Freezing one spin at a time: a lower bound for divinyl ketone in the Hubbard model

The molecule is C₅H₆O, with the SMILES C=CC(=O)C=C. Its six heavy atoms, numbered in that order, have one π orbital each, and the five bonds are 1–2–3–4, 5–6 and 3–5. The Hamiltonian is H = −t Σ hᵢⱼ + Σ εᵢnᵢ + U Σ nᵢ↑nᵢ↓, where hᵢⱼ = Σσ (c†ᵢσ cⱼσ + h.c.) hops along a bond. Here t = 1 and U = 1, so energies are in units of t. The site energy εᵢ is −1 on oxygen 4, and 0 elsewhere.

We bound E₀, the lowest energy of this finite lattice model with six π electrons, from below using only 6×6 matrices.

Bounds are rounded outwards (lower ones down, upper ones up), unless marked “about”. Gaps and percentages come from the printed numbers.

The Hückel levels are −2.115, −1 (twice), 0.254, 1 and 1.861, so six free electrons close a shell below a gap of 1.254. Minimizing the one-body part and the interaction separately gives about −8.23. From above, the best determinant found gives −6.6365 and a Lanczos vector of spin 0 over 400 determinants gives E₀ ≤ −6.7623, a correlation energy of 0.1258.

Every multiplet has a state with three electrons of each spin. Write H = H↑ + H↓, where H↑ has the up spins' one-body terms and half of the interaction. The down electrons don't move in H↑ (a Falicov–Kimball model), so its minimum is found by freezing them on three atoms, raising those by 0.5, and filling the lowest three levels. H↓ has the same minimum. There are 20 patterns, in 12 symmetry classes, and all were bounded in interval arithmetic in <0.01 s. These are the lowest eight and the highest two. A bond is cut if just one of its ends holds a frozen electron.

frozen on | equivalent patterns | bonds cut | moving electrons there | energy ≥
{1, 3, 6} | 1 | 5 | 0.91 | −3.5957
{1, 3, 5} | 2 | 4 | 1.02 | −3.5403
{1, 2, 6} | 2 | 2 | 1.16 | −3.4958
{1, 2, 3} | 2 | 2 | 1.20 | −3.4953
{2, 3, 5} | 1 | 3 | 1.15 | −3.4797
{1, 2, 5} | 2 | 3 | 1.24 | −3.4456
{1, 4, 6} | 1 | 3 | 1.38 | −3.3692
{1, 3, 4} | 2 | 3 | 1.43 | −3.3664
{2, 4, 5} | 1 | 5 | 1.47 | −3.2887
{1, 2, 4} | 2 | 2 | 1.61 | −3.2844

With {1, 3, 6} frozen, the filled levels are −1.918, −0.897 and −0.781, and the next is 0.681. No pattern cuts more than its five bonds. Before rounding, the filled levels add up to the table's first energy, so E₀ ≥ 2×(−3.5957) = −7.1914. That closes 71% of the distance from −8.23 to the upper bound and leaves 341% of the correlation energy.

Nothing yet makes the frozen and the moving electrons share one density, as the two spins do at Sᶻ = 0 in any multiplet. Adding Σ wᵢ(nᵢ↑ − nᵢ↓) to H↑ and subtracting it from H↓ leaves H unchanged, and keeps the halves mirror images. A moving electron now pays wᵢ and a frozen one −wᵢ. The table gives mean densities per spin and atom for the pattern above, each rounded on its own, and tuned values of w, with w₁ = 0.

equivalent atoms | frozen | moving | trial state | w
1, 6 | 1 | 0.30 | 0.45 | 0
2, 5 | 0 | 0.61 | 0.49 | 0.03
3 | 1 | 0.32 | 0.41 | 0.01
4 | 0 | 0.87 | 0.71 | 0.21

lowest patterns now | bonds cut | filled levels' sum ≥ | Σw over the pattern | energy ≥
{2, 4, 5} | 5 | −3.1285 | 0.27 | −3.3985
{2, 3, 4} | 2 | −3.1427 | 0.25 | −3.3927
{1, 3, 4} | 3 | −3.1720 | 0.22 | −3.3920
{1, 4, 5} | 4 | −3.1516 | 0.24 | −3.3916
{1, 3, 6} | 5 | −3.3761 | 0.01 | −3.3861
{1, 4, 6} | 3 | −3.1759 | 0.21 | −3.3859

So E₀ ≥ 2×(−3.3985) = −6.7970, and the gap shrinks by 92%, to 28% of the correlation energy. For other U and electron numbers N the same steps give:

U | N | a lowest pattern at w = 0 | bonds cut | E₀ ≥ | with tuned w | E₀ ≤ (determinant)
−4 | 6 | {2, 4, 5} | 5 | −17.278 | −16.838 | −16.253
0.5 | 6 | {1, 3, 6} | 5 | −7.677 | −7.466 | −7.426
2 | 6 | {1, 3, 6} | 5 | −6.390 | −5.737 | −5.091
4 | 6 | {1, 3, 6} | 5 | −5.278 | −4.449 | −3.367
8 | 6 | {1, 3, 6} | 5 | −4.096 | −3.177 | −2.234
16 | 6 | {1, 3, 6} | 5 | −3.173 | −2.212 | −1.623
1 | 4 | {1, 2} | 1 | −6.105 | −5.905 | −5.718
1 | 8 | {1, 2, 3, 5} | 2 | −5.435 | −5.050 | −4.942